Three-index conditions on a few orbitals: 1,1-disilylethylene (C₂H₈Si₂) with Si1–C2 at 3.8 Å, (8e, 8o)

The model geometry is C2v, with these bond lengths in Å: C1–C2 1.33; Si1–C2, Si2–C2 1.89; C1–H1, C1–H2 1.08; Si1–H3, Si2–H6 1.47; Si1–H4, Si1–H5, Si2–H7, Si2–H8 1.47. Angles: Si2–C2–Si1 118°, H3–Si1–C2 110°, H4–Si1–C2 109°, H1–C1–C2 123°. Dihedrals: H4–Si1–C2–Si2 60°, Si2–C2–Si1–H3 180°, C1–C2–Si1–H3 0°, H1–C1–C2–Si1 180°, H2–C1–C2–Si1 0°. From there Si1–C2 is set to 3.8 Å, the pieces moving rigidly. H is the Coulomb Hamiltonian of 8 electrons in the 8 natural orbitals of a ¹A′ CASSCF/6-31G solution, with 20 inner orbitals (16 a′, 4 a″) kept full. This finite model is defined by its integrals in double precision, and its lower bounds say nothing about the continuum.

Orbitals (Cs labels; main atomic weights):
1 (a′): σ(C1–C2); C2 2p 27%, C1 2s 25%, C1 2p 24%
2 (a′): σ(C1–C2, C1–H2); C1 2p 52%, H2 1s 32%
3 (a″): π(C1–C2); C1 2p 50%, C2 2p 48%
4 (a′): σ(Si1–C2); Si1 3p 41%, C2 2p 38%
5 (a′): σ*(Si1–C2); Si1 3p 41%, C2 2p 37%
6 (a″): π*(C1–C2); C 2p 99%
7 (a′): σ*(C1–C2, C1–H2); H2 1s 38%, C1 2s 32%
8 (a′): σ*(C1–C2, C1–H2); C1 2p 42%, C2 2p 22%, H2 1s 16%

The determinant Φ with occupations |22220000⟩ lies at −657.8577 hartree. E is H's lowest singlet eigenvalue, in millihartree (mEh) from there, and −E will be called the correlation energy. On which orbitals must T1 and T2′ be imposed to mend the DQG lower bound?

Energy bounds are rounded outwards (lower ones down, upper ones up). The gaps and percentages that follow come from the printed numbers.

⟨H⟩ is linear in the one- and two-electron density matrices (the moments), so its minimum under conditions that every state obeys is a lower bound, here certified in interval arithmetic. The minimizing moments are called the optimum. With annihilators a, occupations n = a†a and their total N, ⟨B†B⟩ ≥ 0 for any linear combination B of monomials aa (D), a†a† (Q) or a†a (G). For aaa (T1) or a†aa (T2), the three-electron terms cancel in ⟨B†B + BB†⟩ ≥ 0. T2′ is ⟨B†B + CC†⟩ ≥ 0, where C is of type a†aa and B adds single annihilators to it. The moments are spin-invariant, and obey the sum rules ⟨X(N − 8)⟩ = ⟨XS_z⟩ = 0 for X = 1 or a†a.

Full CI (924 ¹A′ functions) gives a state Ψ with the leading weights |22220000⟩ 0.656, |22202000⟩ 0.274, |22020200⟩ 0.023, |22111100⟩ 0.011, |22002200⟩ 0.0099, |12120110⟩ 0.0029 and occupations 1.983, 1.978, 1.910, 1.405, 0.596, 0.090, 0.021, 0.017. Ψ proves E ≤ −181.753 and is numerically exact, so a lower bound's gap to that is its own slack. DQG gives E ≥ −195.81 in 0.2 s, a gap of 14.057 mEh, or 7.7% of the correlation energy.

Restricted to k orbitals, T1 and T2′ are matrices with one row for each operator, or k(2k² − k + 1) spin-adapted rows. The DQG optimum, with (uncertified) occupations 1.978, 1.975, 1.889, 1.409, 0.597, 0.107, 0.025, 0.021, violates them by over 10⁻⁵ on 7 of the 28 pairs, 45 of the 56 triples and 70 of the 70 quadruples of orbitals. An eigenvalue is the least value of a condition's mean square over B with coefficients of norm 1. Each line below adds the conditions on one of the most violated sets to DQG, or on all sets of a size at once, as separate matrices.
orbitals | rows | lowest eigenvalue | E ≥ | DQG gap closed
{3,4} | 14 | −0.0012 | −195.78 | 0.2%
{1,4} | 14 | −0.0011 | −195.80 | 0.1%
{4,5,6} | 48 | −0.0046 | −195.49 | 2.3%
{3,4,5} | 48 | −0.0045 | −195.56 | 1.8%
{4,7,8} | 48 | −0.0028 | −195.76 | 0.4%
{3,4,5,6} | 116 | −0.028 | −193.92 | 13%
{1,4,5,7} | 116 | −0.0066 | −195.49 | 2.3%
{3,4,5,7} | 116 | −0.0052 | −195.41 | 2.8%
{1,3,4,5} | 116 | −0.0049 | −195.43 | 2.7%
all pairs | 392 | – | −195.72 | 0.6%
all triples | 2688 | – | −194.94 | 6.2%
all quadruples | 8120 | – | −191.37 | 32%

Now grow the best of those quadruples, 3 [π(C1–C2)], 4 [σ(Si1–C2)], 5 [σ*(Si1–C2)] and 6 [π*(C1–C2)], by adding each time the orbital that exposes the lowest eigenvalue. The DQG optimum violates T1 on the set. Take B₁ = a₅↓a₅↑a₃↑ and B₂ = a₆↓a₅↑a₄↑ (braces are anticommutators).
rounded mean of | Ψ | DQG
{B₁†, B₁} = n₃↑n₅↑n₅↓ + (1−n₃↑)(1−n₅↑)(1−n₅↓) = 1 − n₃↑ − n₅↑ − n₅↓ + n₃↑n₅↑ + n₃↑n₅↓ + n₅↑n₅↓ | 0.306 | 0.304
{B₂†, B₂} = n₄↑n₅↑n₆↓ + (1−n₄↑)(1−n₅↑)(1−n₆↓) | 0.008 | 0.005
{B₁†, B₂} = [n₅↑ + (1−n₅↑)]a†₃↑a†₅↓a₆↓a₄↑ = a†₃↑a†₅↓a₆↓a₄↑ | −0.041 | −0.059
In the last column the cross term's size exceeds the Cauchy–Schwarz limit √(0.304×0.005) = 0.039. For B = B₁ + 4B₂, ⟨B†B + BB†⟩ = 0.304 + 16×0.005 − 8×0.059 = −0.088, against 0.106 in Ψ.
The DQG optimum violates T2′ on the set. Take B₁ = a†₃↓a₆↑a₄↑ and B₂ = a†₄↓a₅↑a₄↑.
rounded mean of | Ψ | DQG
{B₁†, B₁} = (1−n₃↓)n₄↑n₆↑ + n₃↓(1−n₄↑)(1−n₆↑) = n₃↓ − n₃↓n₄↑ − n₃↓n₆↑ + n₄↑n₆↑ | 0.302 | 0.298
{B₂†, B₂} = n₄↑(1−n₄↓)n₅↑ + (1−n₄↑)n₄↓(1−n₅↑) | 0.008 | 0.003
{B₁†, B₂} = −[n₄↑ + (1−n₄↑)]a†₄↓a†₆↑a₅↑a₃↓ = −a†₄↓a†₆↑a₅↑a₃↓ | 0.041 | 0.059
In the last column the cross term's size exceeds the Cauchy–Schwarz limit √(0.298×0.003) = 0.030. For B = B₁ − 4B₂, ⟨B†B + BB†⟩ = 0.298 + 16×0.003 − 8×0.059 = −0.126, against 0.102 in Ψ. With 116 rows on {3,4,5,6} (0.2 s), E ≥ −193.92: 13% of the DQG gap is closed.

Adding orbital 1, 2, 7 or 8 would expose an eigenvalue of −0.0050, −0.0041, −0.0036 or −0.0025, so 1 [σ(C1–C2)] is next. The previous optimum violates T1 on the enlarged set. Take B₁ = a₆↑a₁↓a₁↑ and B₂ = a₆↑a₃↓a₃↑.
rounded mean of | Ψ | optimum
{B₁†, B₁} = n₁↑n₁↓n₆↑ + (1−n₁↑)(1−n₁↓)(1−n₆↑) = 1 − n₁↑ − n₁↓ − n₆↑ + n₁↑n₁↓ + n₁↑n₆↑ + n₁↓n₆↑ | 0.0432 | 0.0475
{B₂†, B₂} = n₃↑n₃↓n₆↑ + (1−n₃↑)(1−n₃↓)(1−n₆↑) | 0.0005 | 0.0001
{B₁†, B₂} = [n₆↑ + (1−n₆↑)]a†₁↑a†₁↓a₃↓a₃↑ = a†₁↑a†₁↓a₃↓a₃↑ | 0.0030 | 0.0061
In the last column the cross term's size exceeds the Cauchy–Schwarz limit √(0.0475×0.0001) = 0.0022. For B = B₁ − 5B₂, ⟨B†B + BB†⟩ = 0.0475 + 25×0.0001 − 10×0.0061 = −0.0110, against 0.0257 in Ψ.
The previous optimum violates T2′ on the enlarged set. For B = a†₁↓a₃↑a₁↑, {B†, B} = n₁↑(1−n₁↓)n₃↑ + (1−n₁↑)n₁↓(1−n₃↑) = n₁↓ − n₁↑n₁↓ + n₁↑n₃↑ − n₁↓n₃↑ has the mean 0.0033 in Ψ, but −0.0004 in that optimum. With 230 rows on {1,3,4,5,6} (0.3 s), E ≥ −193.27: 18% of the DQG gap is closed.

Adding orbital 2, 7 or 8 would expose an eigenvalue of −0.0061, −0.0063 or −0.0046, so 7 [σ*(C1–C2, C1–H2)] is next. The previous optimum violates T1 on the enlarged set. Take B₁ = a₇↑a₄↑a₁↑ and B₂ = a₆↑a₄↑a₃↑.
rounded mean of | Ψ | optimum
{B₁†, B₁} = n₁↑n₄↑n₇↑ + (1−n₁↑)(1−n₄↑)(1−n₇↑) = 1 − n₁↑ − n₄↑ − n₇↑ + n₁↑n₄↑ + n₁↑n₇↑ + n₄↑n₇↑ | 0.0047 | 0.0030
{B₂†, B₂} = n₃↑n₄↑n₆↑ + (1−n₃↑)(1−n₄↑)(1−n₆↑) | 0.0012 | 0.0006
{B₁†, B₂} = [n₄↑ + (1−n₄↑)]a†₁↑a†₇↑a₆↑a₃↑ = a†₁↑a†₇↑a₆↑a₃↑ | −0.0006 | −0.0021
In the last column the cross term's size exceeds the Cauchy–Schwarz limit √(0.0030×0.0006) = 0.0013. For B = B₁ + 2B₂, ⟨B†B + BB†⟩ = 0.0030 + 4×0.0006 − 4×0.0021 = −0.0030, against 0.0071 in Ψ.
The previous optimum violates T2′ on the enlarged set. Take B₁ = a†₅↓a₇↑a₁↑ and B₂ = a†₅↓a₆↑a₃↑.
rounded mean of | Ψ | optimum
{B₁†, B₁} = n₁↑(1−n₅↓)n₇↑ + (1−n₁↑)n₅↓(1−n₇↑) = n₅↓ − n₁↑n₅↓ + n₁↑n₇↑ − n₅↓n₇↑ | 0.00500 | 0.00239
{B₂†, B₂} = n₃↑(1−n₅↓)n₆↑ + (1−n₃↑)n₅↓(1−n₆↑) | 0.00127 | 0.00109
{B₁†, B₂} = [(1−n₅↓) + n₅↓]a†₁↑a†₇↑a₆↑a₃↑ = a†₁↑a†₇↑a₆↑a₃↑ | −0.00062 | −0.00210
In the last column the cross term's size exceeds the Cauchy–Schwarz limit √(0.00239×0.00109) = 0.00161. For B = B₁ + B₂, ⟨B†B + BB†⟩ = 0.00239 + 0.00109 − 2×0.00210 = −0.00072, against 0.00503 in Ψ. With 402 rows on {1,3,4,5,6,7} (0.6 s), E ≥ −192.05: 27% of the DQG gap is closed.

Adding orbital 2 or 8 would expose an eigenvalue of −0.0075 or −0.0070, so 2 [σ(C1–C2, C1–H2)] is next. With 644 rows on {1,2,3,4,5,6,7} (1.4 s), E ≥ −189.10: 48% of the DQG gap is closed.

Orbital 8 [σ*(C1–C2, C1–H2)] comes last. With 968 rows on {1,2,3,4,5,6,7,8} (3.6 s), E ≥ −182.342: 96% of the DQG gap is closed, and 0.589 mEh (0.32% of the correlation energy) is left.

Leaving one orbital out loses part of the full gain, from DQG to T1 and T2′ on all orbitals:
orbital | occupation in Ψ | E ≥ | share of the full gain lost
1 [σ(C1–C2)] | 1.983 | −189.94 | 56%
2 [σ(C1–C2, C1–H2)] | 1.978 | −189.58 | 54%
3 [π(C1–C2)] | 1.910 | −188.94 | 49%
4 [σ(Si1–C2)] | 1.405 | −188.79 | 48%
5 [σ*(Si1–C2)] | 0.596 | −188.83 | 48%
6 [π*(C1–C2)] | 0.090 | −188.93 | 49%
7 [σ*(C1–C2, C1–H2)] | 0.021 | −190.44 | 60%
8 [σ*(C1–C2, C1–H2)] | 0.017 | −189.10 | 50%